7 to 78 fermions held together by anharmonic springs

N identical fermions move in the three-dimensional continuum at zero total momentum, with H = Σpᵢ²/2m + Σv(rᵢⱼ) over all pairs and v(r) = r² + r⁴. Units are ħ = m = 1. They have four spin states. Bound the bottom E of the spectrum when these hold 2 + 2 + 2 + 1, 3 + 3 + 3 + 2, 10 + 10 + 10 + 9 or 20 + 20 + 19 + 19 particles.

Bounds are rounded outwards (lower ones down, upper ones up), with each boson energy in the summary rounded up. Gaps come from the printed numbers.

Pairs. At zero total momentum H is the sum over pairs of ap² + v with a = 2/N (Hall–Post), so an even pair is above that operator's lowest even level, and an odd pair above its lowest odd one. Even pairs outnumber odd ones by at most Σ(column − row) over the Young diagram whose columns are the spin populations.
Stars. H is also half the sum, over each choice of a central particle, of the others moving independently around it in ap² + v with a = 1/(N − 1) (Lévy-Leblond). They must fill its levels by Pauli's rule. Let Fₙ be the sum of the lowest n states; labels such as 1p count the levels within a partial wave. A spin state with n particles then contributes [(N − n)Fₙ + nFₙ₋₁]/2.
Upper bounds come from determinants of oscillator orbitals, the lowest being exp(−r²/2s), filled in the order x, y, z, xx, xy, xz, yy, …. With Q quanta, their internal kinetic energy is (Q + (3/2)(N − 1))/2s, and their potential energy is a sum of Talmi integrals Iₖ, the means of v in the densities r²ᵏ exp(−r²/2s). As v is convex in r², any tangent α + λr² lies below it, and that solvable problem bounds E from the same side (envelope theory).

N = 2 + 2 + 2 + 1. At a = 2/7 the even and odd levels are at least 2.191 and 3.902. The diagram gives 6, so on average at least 7.5 of the 21 pairs are odd, and E ≥ 13.5 × 2.191 + 7.5 × 3.902 ≥ 58.84. At a = 1/6 the lowest states are at or above 1.597 (1s) and 2.828 (1p ×3), so E ≥ 7.5 F₂ + 6 F₁ = 7.5 × 4.425 + 6 × 1.597 ≥ 42.76. The determinant has Q = 3 and ⟨H⟩ = 6/s + (51/4)I₀ + 6I₁ + (9/4)I₂. At s = 0.154, I₀, I₁, … ≈ 0.81774, 1.6001, 2.5721, so ⟨H⟩ ≈ 38.961 + 25.814 and E ≤ 64.78. The tangent at r = 0.831 has α ≈ −0.476874 and λ ≈ 2.38112, so E ≥ 21α + 12√(14λ) ≥ 59.27.

N = 3 + 3 + 3 + 2. At a = 2/11 the even and odd levels are at least 1.681 and 2.978. The diagram gives 5, so at least 25 of the 55 pairs are odd, and E ≥ 30 × 1.681 + 25 × 2.978 ≥ 124.8. At a = 1/10 the lowest states are at or above 1.189 (1s) and 2.093 (1p ×3), so E ≥ 12 F₃ + 9 F₂ + F₁ = 12 × 5.375 + 9 × 3.282 + 1 × 1.189 ≥ 95.2. The determinant has Q = 7 and ⟨H⟩ = 11/s + (51/2)I₀ + (41/2)I₁ + 9I₂. At s = 0.128, I₀, I₁, … ≈ 0.62976, 1.2134, 1.9282, so ⟨H⟩ ≈ 85.94 + 58.29 and E ≤ 144.3. The tangent at r = 0.791 has α ≈ −0.3915 and λ ≈ 2.251, so E ≥ 55α + 22√(22λ) ≥ 133.2.

N = 10 + 10 + 10 + 9. At a = 2/39 the even and odd levels are at least 0.813 and 1.421. The diagram gives −114, so on average at least 427.5 of the 741 pairs are odd, and E ≥ 313.5 × 0.813 + 427.5 × 1.421 ≥ 862. At a = 1/38 the lowest states are at or above 0.560 (1s), 0.972 (1p ×3), 1.409 (1d ×5) and 1.451 (2s), so E ≥ 43.5 F₁₀ + 30 F₉ + 4.5 F₈ = 43.5 × 11.972 + 30 × 10.521 + 4.5 × 9.112 ≥ 877. The determinant has Q = 58 and ⟨H⟩ = 57.5/s + (11163/64)I₀ + (2413/8)I₁ + (1447/32)I₂ + 140I₃ + (5103/64)I₄. At s = 0.0737, I₀, I₁, … ≈ 0.3026, 0.5586, 0.8581, 1.201, 1.587, so ⟨H⟩ ≈ 780 + 555 and E ≤ 1335. The tangent at r = 0.698 has α ≈ −0.2374 and λ ≈ 1.974, so E ≥ 741α + 115√(78λ) ≥ 1251.

N = 20 + 20 + 19 + 19. At a = 1/39 the even and odd levels are at least 0.5528 and 0.9583. The diagram gives −607, so at least 1805 of the 3003 pairs are odd, and E ≥ 1198 × 0.5528 + 1805 × 0.9583 ≥ 2391. At a = 1/77 the lowest states are at or above 0.3809 (1s), 0.6557 (1p ×3), 0.9448 (1d ×5), 0.9681 (2s), 1.2465 (1f ×7) and 1.2820 (2p ×3), so E ≥ 58 F₂₀ + 79 F₁₉ + 19 F₁₈ = 58 × 20.6116 + 79 × 19.3296 + 19 × 18.0476 ≥ 3065. The determinant has Q = 174 and ⟨H⟩ = 144.75/s + ⟨V⟩. At s = 0.0537, ⟨H⟩ ≈ 2696 + 1954 and E ≤ 4650. The tangent at r = 0.662 has α ≈ −0.19206 and λ ≈ 1.8765, so E ≥ 3003α + 289.5√(156λ) ≥ 4376.

Summary. The first bound puts every pair in the even level. The gap is between the best lower bound and the upper one, relative to the trial state's kinetic energy.
N | no Pauli rule | parity | stars | envelope | upper bound | gap
2 + 2 + 2 + 1 | 46.01 | 58.84 | 42.76 | 59.27 | 64.78 | 14% (envelope)
3 + 3 + 3 + 2 | 92.4 | 124.8 | 95.2 | 133.2 | 144.3 | 13% (envelope)
10 + 10 + 10 + 9 | 602 | 862 | 877 | 1251 | 1335 | 11% (envelope)
20 + 20 + 19 + 19 | 1660 | 2391 | 3065 | 4376 | 4650 | 10% (envelope)
Subtracting the energy of a Gaussian state of as many bosons proves that antisymmetry costs at least 59.27 − 46.25 = 13.02 for N = 7, 133.2 − 92.9 = 40.3 for N = 11, 1251 − 605 = 646 for N = 39 and 4376 − 1664 = 2712 for N = 78.